Relaxation rate of a birth–death process with cooperatively repressed production

A count n = 0, 1, 2, … rises by one at rate b(n) = 0.5n(n − 1) + 50/(n² + 4) (pairwise autocatalysis + cooperatively repressed production) and falls by one at rate d(n) = 0.2n(n − 1)(n − 2) + 8 min(n, 2) (three-body loss + service). Bound the generator's gap Δ, with no cut-off on n.

Bounds are rounded outwards (lower ones down, upper ones up), and the constant B in Hardy's inequality is rounded up. Percentages come from the printed bounds.

For any observable f, the differences f(n+1) − f(n) decay under a tridiagonal matrix whose row n is −d(n), a(n) = b(n) + d(n+1), −b(n+1). Constants drop out, so its lowest level is Δ. A positive trial vector with successive ratios v(n) gives Chen's Barta-type bound Δ ≥ inf κ(n), κ = a(n) − d(n)/v(n−1) − b(n+1)v(n).
With v = 1, κ = (3n⁶ − 2n⁵ + 11n⁴ − 48n³ − 4n² + 340n + 250)/[5(n² + 2n + 5)(n² + 4)] for n ≥ 2, and runs 10.5, 10.75, 417/260, 253/130, 3.98, 867/116, …. Its least value is at n = 2, so Δ ≥ 417/260.
With v = 3/2, κ = (4n⁷ + 17n⁶ − 49n⁵ + 227n⁴ − 135n³ + 736n² + 6500n + 3400)/[60(n² + 2n + 5)(n² + 4)] for n ≥ 2, and runs 5.5, 235/24, 3.51, 535/156, 5.05, 8.68, …. Its least value is at n = 3, so Δ ≥ 535/156.

From π(n+1)/π(n) = b(n)/d(n+1), the equilibrium π runs 0.241, 0.377, 0.236, 0.099, 0.033, 0.0099, 0.0029, …, with median 1. Hardy's inequality gives Δ ≥ 1/(4B), where B is the largest product of a tail's probability and the resistance Σ1/(πb) between it and the median. From the unrounded π, the largest on each side are 1/b(0) = 2/25 for n = 0 and 0.146 × 0.851 for n ≥ 3. So Δ ≥ 1/(4 × 0.125) ≥ 2.00.

To force κ ≥ x, take p(n) = b(n+1)v(n) from the pivots p(n) = a(n) − x − b(n)d(n)/p(n−1). Long values of b, d and a are shown to five digits, but used unrounded:
n | b | d | a | p at x = 6.4, rounded down | at 6.5, up
0 | 12.5 | 0 | 20.5 | 14.1 | 14
1 | 10 | 8 | 26 | 13.9 | 13.8
2 | 7.25 | 16 | 24.45 | 9.7 | 9.55
3 | 89/13 | 17.2 | 1797/65 | 9.1 | 8.82
4 | 8.5 | 20.8 | 36.5 | 10.6 | 9.96
5 | 340/29 | 28 | 1500/29 | 14.3 | 12.3
6 | 16.25 | 40 | 74.25 | 22.3 | 15
7 | 1163/53 | 58 | 105.14 | – | 13.8
8 | 977/34 | 83.2 | 145.54 | – | −34.2
As p(6) ≥ b(7), continue with v = 1. Then κ(7 + j) − 6.4 ≥ (3j⁶ + 124j⁵ + 2114j⁴ + 18900j³ + 92367j² + 229236j + 216386)/[5(j² + 14j + 53)(j² + 16j + 68)] ≥ 0, so Δ ≥ 6.4. The pivot −34.2 shows that a finite block has a level at or below 6.5, so Δ ≤ 6.5.

The same two tests, with x optimized:
pivots kept | tail v | Δ ≥ | Δ ≤ | width over the best upper bound | seconds
2 | 10/7 | 3.46 | 13.9 | 161% | 0.2
4 | 4/3 | 5.26 | 8.18 | 45% | 0.2
6 | 1 | 6.33 | 6.76 | 6.6% | 0.2
7 | 1 | 6.424 | 6.574 | 2.3% | 0.2
9 | 1 | 6.4761 | 6.4869 | 0.17% | 0.2
11 | 1 | 6.47963 | 6.48012 | 0.0076% | 0.2
13 | 1 | 6.47976 | 6.47979 | <0.001% | 0.2

So 6.47976 ≤ Δ ≤ 6.47979, a width of under 0.001% of the upper bound. Hardy reaches 31% of that bound, and v = 3/2 reaches 53%. The test function n has ⟨b⟩/Var n ≈ 9.64/1.32, about 1.13 times that bound (uncertified).